Weighted Anderson clusters for a spin-½ Heisenberg strip with four sites, two triangles and one hexagon per cell

Each cell n ∈ ℤ has spins aₙ, bₙ, cₙ and dₙ of length ½ (ħ = 1), and

H = Σₙ [aₙ·bₙ + aₙ·dₙ + cₙ·bₙ₊₁ + bₙ·dₙ + cₙ·aₙ₊₁ + bₙ·aₙ₊₁ + dₙ·cₙ₊₁].

Bound the ground-state energy per cell, e, by sharing each coupling among its copies in a finite cluster, equally and then optimally.

Gaps come from the printed, rounded bounds.

If the translates of K add up to H, then e is at least K's lowest level. All bounds are verified and rounded outwards. On the consecutive sites b₁, c₁, d₁, a₂, b₂, c₂, d₂ (written b₁…d₂), equal shares give

K = a₂·b₂ + a₂·d₂ + c₁·b₂ + (1/2) (b₁·d₁ + b₂·d₂) + c₁·a₂ + b₁·a₂ + d₁·c₂.

The sectors of K begin at −2.5973 for total spin ½ (14 multiplets), −1.918 for 3/2 (14), −0.767 for 5/2 (6) and 1.75 for 7/2 (1). So e ≥ −2.598.

On b₁…a₃, equal shares give

K = a₂·b₂ + a₂·d₂ + c₁·b₂ + (1/2) (b₁·d₁ + b₂·d₂ + c₁·a₂ + c₂·a₃ + b₁·a₂ + b₂·a₃) + d₁·c₂.

The sectors of K begin at −2.5893 for total spin 0 (14 multiplets), −2.447 for 1 (28), −1.651 for 2 (20), −0.338 for 3 (7) and 1.75 for 4 (1). So e ≥ −2.590.

The lowest multiplet has ⟨b₁·d₁⟩ = −0.46 and ⟨b₂·d₂⟩ = 0.04; ⟨c₁·a₂⟩ = 0.04 and ⟨c₂·a₃⟩ = −0.46. To first order, moving part of a positive coupling to a copy with a higher mean raises the level. Optimizing and rounding gives

K = a₂·b₂ + a₂·d₂ + c₁·b₂ + 0.3 b₁·d₁ + 0.7 b₂·d₂ + 0.7 c₁·a₂ + 0.3 c₂·a₃ + 0.5 b₁·a₂ + 0.5 b₂·a₃ + d₁·c₂.

The sectors of K begin at −2.4544 for total spin 0, −2.453 for 1, −1.578 for 2, −0.403 for 3 and 1.75 for 4. So e ≥ −2.455. This cluster's −2.454 in the table below uses the shares before rounding.

Matrix-product states of bond dimension χ give e ≤ −1.534 (χ = 2), −1.818 (χ = 4), −1.911 (χ = 8), −1.968 (χ = 16), −1.983 (χ = 32) and −1.986 (χ = 48). For 12 of the 28 clusters tried, picked by their results, the table has the lower bound with equal shares, that level's total spin, and the bound with optimized shares. A gap is the distance to −1.986 as a fraction of |e| ≈ 1.986.

cluster | spins | states | equal shares | total spin | gap | optimized | gap | time
a₁…c₂ | 7 | 128 | −2.599 | ½ | 31% | −2.586 | 30% | 0.02 s
b₁…a₃ | 8 | 256 | −2.590 | 0 | 30% | −2.454 | 24% | 0.03 s
a₁…a₃ | 9 | 512 | −2.496 | ½ | 26% | −2.255 | 14% | 0.1 s
a₁…b₃ | 10 | 1024 | −2.322 | 0 | 17% | −2.162 | 8.9% | 0.1 s
b₁…c₃ | 10 | 1024 | −2.367 | 0 | 19% | −2.175 | 9.5% | 0.2 s
c₁…d₃ | 10 | 1024 | −2.448 | 0 | 23% | −2.194 | 10% | 0.2 s
d₁…a₄ | 10 | 1024 | −2.367 | 0 | 19% | −2.175 | 9.5% | 0.1 s
a₁…c₃ | 11 | 2048 | −2.257 | ½ | 14% | −2.147 | 8.1% | 0.2 s
a₁…d₃ | 12 | 4096 | −2.358 | 0 | 19% | −2.136 | 7.6% | 0.6 s
a₁…a₄ | 13 | 8192 | −2.241 | ½ | 13% | −2.098 | 5.6% | 0.7 s
a₁…b₄ | 14 | 16384 | −2.216 | 0 | 12% | −2.080 | 4.7% | 2 s
b₁…c₄ | 14 | 16384 | −2.208 | 0 | 11% | −2.080 | 4.7% | 3 s

So −2.080 ≤ e ≤ −1.986. The lower bound comes from the row a₁…b₄, by a separate certificate that is not printed. Optimized, a₁…b₃ already beats the −2.208 of 14 spins with equal shares.

On a₁…b₄, the rounded shares below, listed from left to right, prove e ≥ −2.081. This cluster's −2.080 in the table above uses the shares before rounding. At the optimum, some state of the lowest level gives all copies of a term one mean. The means are uncertified.

term | copies' means at equal shares | new shares | common mean at the optimum | trial state
aₙ·bₙ | −0.38, 0.14, 0.14, −0.38 | 0.12, 0.38, 0.38, 0.12 | 0.065 | −0.042
aₙ·dₙ | −0.31, −0.25, −0.48 | 0.24, 0.53, 0.23 | −0.381 | −0.234
cₙ·bₙ₊₁ | −0.48, −0.25, −0.31 | 0.23, 0.53, 0.24 | −0.381 | −0.234
bₙ·dₙ | 0.04, −0.27, −0.33 | 0.28, 0.48, 0.24 | −0.255 | −0.231
cₙ·aₙ₊₁ | −0.33, −0.27, 0.04 | 0.23, 0.49, 0.28 | −0.255 | −0.231
bₙ·aₙ₊₁ | −0.52, −0.34, −0.52 | 0.27, 0.46, 0.27 | −0.448 | −0.499
dₙ·cₙ₊₁ | −0.56, −0.56 | 0.5, 0.5 | −0.425 | −0.515

Periodic rings have the uncertified energies per cell −1.7500 for 2 cells (above [−2.080, −1.986]), −2.1214 for 3 (below) and −2.0326 for 4 (inside).

With coupling J on dₙ·cₙ₊₁, the cluster b₁…a₃ has these rounded best shares. The upper bounds use χ ≤ 16.

J | equal-share bound | shares of bₙ·dₙ | cₙ·aₙ₊₁ | bₙ·aₙ₊₁ | e ≥ | e ≤
0.25 | −2.341 | 0.1, 0.9 | 0.9, 0.1 | 0.5, 0.5 | −1.993 | −1.865
0.5 | −2.388 | 0.25, 0.75 | 0.75, 0.25 | 0.5, 0.5 | −2.138 | −1.879
1.5 | −2.885 | 0.35, 0.65 | 0.65, 0.35 | 0.5, 0.5 | −2.809 | −2.264
2 | −3.220 | 0.4, 0.6 | 0.6, 0.4 | 0.5, 0.5 | −3.176 | −2.588